H in a harmonic wire, m = 2: a two-sided bound from Temple's inequality, and the terms that raise the lower bound

An electron moves at distance r from a charge 1 fixed at the origin, and at distance ρ from the z axis. A harmonic trap centred on the origin has frequency 0 along z and 0.2 across. E is the lowest level with angular momentum 2 about the z axis. In atomic units
  H = −∇²/2 + V, with V = ρ²/50 − 1/r.
The task is to bound E from both sides, without a basis set. Proved bounds are rounded outwards at each step, starting from unrounded values. The window and the final percentages come from the printed energies, and a number after “at most” is rounded up.

The configurations are 0 ≤ ρ ≤ r. The lowest state is unique and has no nodes beyond those that its symmetry forces, so it is χ times a function of r and ρ, where χ = (x + iy)². As ∇²χ = 0, ∇²(χf) = χΔf, where Δf = ∇²f + 2∇χ·∇f/χ. Then
  |∇r|² = 1, |∇ρ|² = 1, ∇r·∇ρ = ρ/r, Δr = 6/r, Δρ = 5/ρ.

Let E₁ be the next level among states of this form, or the start of their continuum if there is none. On these states (H − E)(H − E₁) ≥ 0, as no level lies between. For a trial state with mean ⟨H⟩ < E₁ and variance σ² = ⟨H²⟩ − ⟨H⟩², that gives
  ⟨H⟩ − σ²/(E₁ − ⟨H⟩) ≤ E ≤ ⟨H⟩ (Temple's inequality).
E₁ may be replaced by a proved lower bound that is still above ⟨H⟩, but not by a variational estimate, which is too high. So first bound E₁ from below.

Share the kinetic energy between K = −κ∇²/2 − 1/r and L = −η²∇²/2 + ρ²/50, with κ + η² = 1.
Take K first. This is hydrogen-like, with levels −1/(2κn²), and among all states with this symmetry there is one with n = 3 below those with n = 4. So its two lowest levels are at least K₀ = −1/(18κ) and K₁ = −1/(32κ).
Now take L. This is an oscillator with frequencies 0.2η across the axis and 0 along it. Motion along the axis is free, so the spectrum is continuous from its lowest point. So its two lowest levels are at least L₀ = 0.6η and L₁ = 0.6η.
By Weyl's inequality, E₁ is at least K₁ + L₀ and at least K₀ + L₁. Scan η from 0 to 0.95 in steps of 0.05. Some of the results, including the best, are:
  η | K₁ + L₀ | K₀ + L₁
  0 | −0.032 | −0.056
  0.3 | 0.145 | 0.118
  0.6 | 0.311 | 0.273
  0.9 | 0.375 | 0.247
  0.85 | 0.397 | 0.309
The best is η = 0.85, which proves E₁ ≥ 0.397.

So use E₁ ≥ 0.397. Now take ψ = χP exp(−S). For any function g,
  H(χg exp(−S)) = χ(Wg + ∇S·∇g − Δg/2) exp(−S), with W = V + ΔS/2 − |∇S|²/2.
The variance is the mean square of Hψ/ψ − ⟨H⟩, the deviation of the local energy. Each round shows how much of it lies in a few regions, but chooses its term by scanning a fixed list of 18 terms for P and 3 for S, with S limited to three terms in all. A constant in a denominator is tried at two values, and the better is used. Terms are ranked by the lower bound that they give, or by ⟨H⟩ if they give none. The best term, one of the next four, the one with the lowest ⟨H⟩ and a few drawn at random are shortlisted and optimized more thoroughly, and the best of them is kept. A large variational calculation, which is no part of the proof, is done first to set the regions and the constants, to measure gains and to judge when to stop.
The tables below are only computed. Those of the shortlists use unrounded values, and leave out near-ties with the best. For each state that is kept, P is optimized again after S is rounded, and ⟨H⟩ and σ² are enclosed by quadrature with rigorous error bounds.

Start with S = 0.93r and P = 1. The local energy is
  W = 1.79/r − 0.43245 + 0.02ρ²,
so its mean and variance follow from those of its terms, which are shown rounded:
  term | mean | covariances with the terms so far
  1/r | 0.3100000 | 0.01922
  ρ² | 13.87444 | −1.075, 128.3
Then ⟨H⟩ ≈ 0.399939 and σ² ≤ 0.0360. As ⟨H⟩ is above 0.397, this gives no lower bound yet.

Round 1. Of four regions, which may overlap, those with the most variance are:
  region | probability | share of σ² | mean deviation there
  r < 2.5 | 19% | 49% | 0.19
  ρ < 2 | 13% | 50% | 0.23
  ρ > 5 | 13% | 29% | 0.19
With S = αr, some shortlisted terms for P have these values of ∇S·∇g − Δg/2:
  g = ρ²/(30 + r²): −6/(30 + r²) + 2αρ²/(r(30 + r²)) + 11ρ²/(30 + r²)² − 2αrρ²/(30 + r²)² − 4r²ρ²/(30 + r²)³
  g = ρ⁶/r⁵: −30ρ⁴/r⁵ + 30ρ⁶/r⁷ + αρ⁶/r⁶
  g = ρ⁶/r⁴: −30ρ⁴/r⁴ + 26ρ⁶/r⁶ + 2αρ⁶/r⁵
  g = 1/(10 + r): 3/(r(10 + r)²) − α/(10 + r)² − 1/(10 + r)³
With all the parameters optimized again for each shortlisted term:
  term | its coefficient | ⟨H⟩ | σ² | lower bound
  ρ² in S | 0.075 | 0.36248 | 8.51×10⁻⁴ | 0.3378
  ρ²/(30 + r²) in P | −1.4 | 0.37626 | 0.0169 | −0.437
  ρ⁶/r⁵ in P | −0.10 | 0.38631 | 0.0285 | −2.28
  ρ⁶/r⁴ in P | −0.012 | 0.38122 | 0.0215 | −0.98
  1/(10 + r) in P | −10 | 0.37985 | 0.0121 | −0.328
Keep ρ² in S. Rounded, S = 0.37r + 0.076ρ² and P = 1.
Then ⟨H⟩ ≈ 0.36268 and σ² ≤ 8.55×10⁻⁴. Temple's correction is at most 8.55×10⁻⁴/0.0343 ≤ 0.0250, which proves 0.3376 ≤ E ≤ 0.3627.

Round 2. Of four regions, which may overlap, those with the most variance are:
  region | probability | share of σ² | mean deviation there
  r > 6 | 12% | 44% | 0.051
  ρ < 2 | 9% | 13% | 0.031
  ρ > 5 | 8% | 22% | 0.027
With S = αr + βρ², some shortlisted terms for P have these values of ∇S·∇g − Δg/2:
  g = 1/(30 + r²): 7/(30 + r²)² − 2αr/(30 + r²)² − 4βρ²/(30 + r²)² − 4r²/(30 + r²)³
  g = r²: −7 + 2αr + 4βρ²
  g = ρ²/(30 + r²): −6/(30 + r²) + 2αρ²/(r(30 + r²)) + 4βρ²/(30 + r²) + 11ρ²/(30 + r²)² − 2αrρ²/(30 + r²)² − 4βρ⁴/(30 + r²)² − 4r²ρ²/(30 + r²)³
With all the parameters optimized again for each shortlisted term:
  term | its coefficient | ⟨H⟩ | σ² | lower bound
  1/(30 + r²) in P | −24 | 0.359206 | 2.23×10⁻⁴ | 0.35330
  r² in P | 0.28 | 0.359241 | 3.22×10⁻⁴ | 0.35071
  r² in S | 0.026 | 0.359183 | 7.28×10⁻⁵ | 0.35726
  ρ²/(30 + r²) in P | 1.3 | 0.359549 | 1.60×10⁻⁴ | 0.35527
Keep r² in S. Rounded, S = 0.29r + 0.059ρ² + 0.0263r² and P = 1.
Then ⟨H⟩ ≈ 0.359182 and σ² ≤ 7.29×10⁻⁵. Temple's correction is at most 7.29×10⁻⁵/0.0378 ≤ 0.00193, which proves 0.35725 ≤ E ≤ 0.35919.

Round 3. Of four regions, which may overlap, those with the most variance are:
  region | probability | share of σ² | mean deviation there
  r > 6 | 5% | 44% | −0.003
  ρ < 2 | 9% | 28% | 0.006
  ρ > 5 | 7% | 18% | 0.008
With S = αr + βρ² + γr², some shortlisted terms for P have these values of ∇S·∇g − Δg/2:
  g = r²ρ²: −6r² − 11ρ² + 4αrρ² + 4βr²ρ² + 4βρ⁴ + 8γr²ρ²
  g = ρ²/r: −6/r + 4ρ²/r³ + αρ²/r² + 4βρ²/r − 2βρ⁴/r³ + 2γρ²/r
  g = ρ⁶/r⁵: −30ρ⁴/r⁵ + 30ρ⁶/r⁷ + αρ⁶/r⁶ + 12βρ⁶/r⁵ − 10βρ⁸/r⁷ + 2γρ⁶/r⁵
With all the parameters optimized again for each shortlisted term:
  term | its coefficient | ⟨H⟩ | σ² | lower bound
  r²ρ² in P | −0.000065 | 0.3591263 | 4.23×10⁻⁵ | 0.35801
  ρ²/r in P | 0.035 | 0.3590652 | 2.75×10⁻⁵ | 0.358341
  ρ²/(30 + r²) in P | 0.60 | 0.3590444 | 1.04×10⁻⁵ | 0.358770
  ρ⁶/r⁵ in P | 0.0089 | 0.3591149 | 5.34×10⁻⁵ | 0.35770
Keep ρ²/(30 + r²) in P. Rounded, S = 0.347r + 0.069ρ² + 0.0168r² and P = 1 + 0.6ρ²/(30 + r²).
Then ⟨H⟩ ≈ 0.3590450 and σ² ≤ 1.05×10⁻⁵. Temple's correction is at most 1.05×10⁻⁵/0.0379 ≤ 2.78×10⁻⁴, which proves 0.358767 ≤ E ≤ 0.359046.

Round 4. Of four regions, which may overlap, those with the most variance are:
  region | probability | share of σ² | mean deviation there
  r > 6 | 6% | 50% | −0.0019
  ρ < 2 | 9% | 16% | −0.0009
  ρ > 5 | 7% | 14% | −0.0007
With S = αr + βρ² + γr², some shortlisted terms for P have these values of ∇S·∇g − Δg/2:
  g = ρ⁴/r²: −16ρ²/r² + 11ρ⁴/r⁴ + 2αρ⁴/r³ + 8βρ⁴/r² − 4βρ⁶/r⁴ + 4γρ⁴/r²
  g = ρ⁴/r: −16ρ²/r + 6ρ⁴/r³ + 3αρ⁴/r² + 8βρ⁴/r − 2βρ⁶/r³ + 6γρ⁴/r
With all the parameters optimized again for each shortlisted term:
  term | its coefficient | ⟨H⟩ | σ² | lower bound
  ρ⁴/r² in P | 0.0040 | 0.3590279 | 5.07×10⁻⁶ | 0.358894
  r²ρ² in P | −0.000026 | 0.3590427 | 9.29×10⁻⁶ | 0.358798
  ρ⁴/r in P | 0.0015 | 0.3590272 | 5.94×10⁻⁶ | 0.358871
  ρ²/r in P | 0.0067 | 0.3590435 | 9.80×10⁻⁶ | 0.358785
  ρ²/(10 + r²) in P | 0.035 | 0.3590429 | 1.01×10⁻⁵ | 0.358777
  ρ⁴/(10 + r)² in P | 0.091 | 0.3590267 | 5.41×10⁻⁶ | 0.358884
Keep ρ⁴/r² in P, although ρ⁴/(10 + r)² in P gives a lower ⟨H⟩. Rounded, S = 0.348r + 0.0726ρ² + 0.0155r² and P = 1 + 0.57ρ²/(30 + r²) + 0.004ρ⁴/r².
Then ⟨H⟩ ≈ 0.3590284 and σ² ≤ 5.11×10⁻⁶. Temple's correction is at most 5.11×10⁻⁶/0.0379 ≤ 1.35×10⁻⁴, which proves 0.358893 ≤ E ≤ 0.359029.

Round 5. Of four regions, which may overlap, those with the most variance are:
  region | probability | share of σ² | mean deviation there
  r < 2.5 | 11% | 26% | −0.0014
  r > 6 | 6% | 48% | −0.0013
  ρ < 2 | 9% | 30% | −0.0001
With S = αr + βρ² + γr², some shortlisted terms for P have these values of ∇S·∇g − Δg/2:
  g = rρ²: −6r − 5ρ²/r + 3αρ² + 4βrρ² + 2βρ⁴/r + 6γrρ²
  g = r³: −12r + 3αr² + 6βrρ² + 6γr³
  g = rρ⁴: −16rρ² − 7ρ⁴/r + 5αρ⁴ + 8βrρ⁴ + 2βρ⁶/r + 10γrρ⁴
With all the parameters optimized again for each shortlisted term:
  term | its coefficient | ⟨H⟩ | σ² | lower bound
  ρ²/(2 + r) in P | 0.027 | 0.3590275 | 4.41×10⁻⁶ | 0.358911
  rρ² in P | −0.00043 | 0.3590269 | 4.35×10⁻⁶ | 0.358912
  ρ²/(10 + r²) in P | 0.031 | 0.3590272 | 4.80×10⁻⁶ | 0.358901
  r³ in P | 0.0014 | 0.3590244 | 3.12×10⁻⁶ | 0.358942
  rρ⁴ in P | −0.0000018 | 0.3590281 | 4.79×10⁻⁶ | 0.358902
Keep r³ in P. Rounded, S = 0.324r + 0.07ρ² + 0.026r² and P = 1 + 0.52ρ²/(30 + r²) + 0.0035ρ⁴/r² + 0.00136r³.
Then ⟨H⟩ ≈ 0.35902498 and σ² ≤ 3.18×10⁻⁶. Temple's correction is at most 3.18×10⁻⁶/0.0379 ≤ 8.40×10⁻⁵, which proves 0.3589409 ≤ E ≤ 0.3590250.

Round 6. Of four regions, which may overlap, those with the most variance are:
  region | probability | share of σ² | mean deviation there
  r > 6 | 6% | 60% | 0.0011
  ρ < 2 | 9% | 14% | −0.0002
  ρ > 5 | 7% | 29% | 0.0001
With S = αr + βρ² + γr², some shortlisted terms for P have these values of ∇S·∇g − Δg/2:
  g = 1/(10 + r): 3/(r(10 + r)²) − α/(10 + r)² − 2βρ²/(r(10 + r)²) − 2γr/(10 + r)² − 1/(10 + r)³
With all the parameters optimized again for each shortlisted term:
  term | its coefficient | ⟨H⟩ | σ² | lower bound
  ρ²/r in P | no gain (meaning under about 1% of what is left to gain)
  ρ⁴/r in P | 0.0012 | 0.3590216 | 1.74×10⁻⁶ | 0.358976
  ρ⁴/(10 + r)² in P | 0.051 | 0.3590209 | 1.41×10⁻⁶ | 0.358984
  1/(10 + r) in P | 4.5 | 0.3590239 | 2.83×10⁻⁶ | 0.358949
  ρ²/(10 + r²) in P | −0.023 | 0.3590244 | 2.97×10⁻⁶ | 0.358946
Keep ρ⁴/(10 + r)² in P. Rounded, S = 0.333r + 0.075ρ² + 0.0234r² and P = 1 + 0.75ρ²/(30 + r²) + 0.0009ρ⁴/r² + 0.00117r³ + 0.05ρ⁴/(10 + r)².
Then ⟨H⟩ ≈ 0.35902088 and σ² ≤ 1.43×10⁻⁶. Temple's correction is at most 1.43×10⁻⁶/0.0379 ≤ 3.78×10⁻⁵, which proves 0.3589830 ≤ E ≤ 0.3590209.
Only six rounds were planned, so stop here.

The window is 3.8×10⁻⁵ wide, at most 1.6×10⁻⁴ of the binding energy below the continuum for this symmetry at 0.6. The large variational calculation gives E ≈ 0.3590174 and E₁ ≤ 0.512 (computed). So 91% of the window lies below E, and a better bound on E₁ could cut Temple's correction by at most 76%.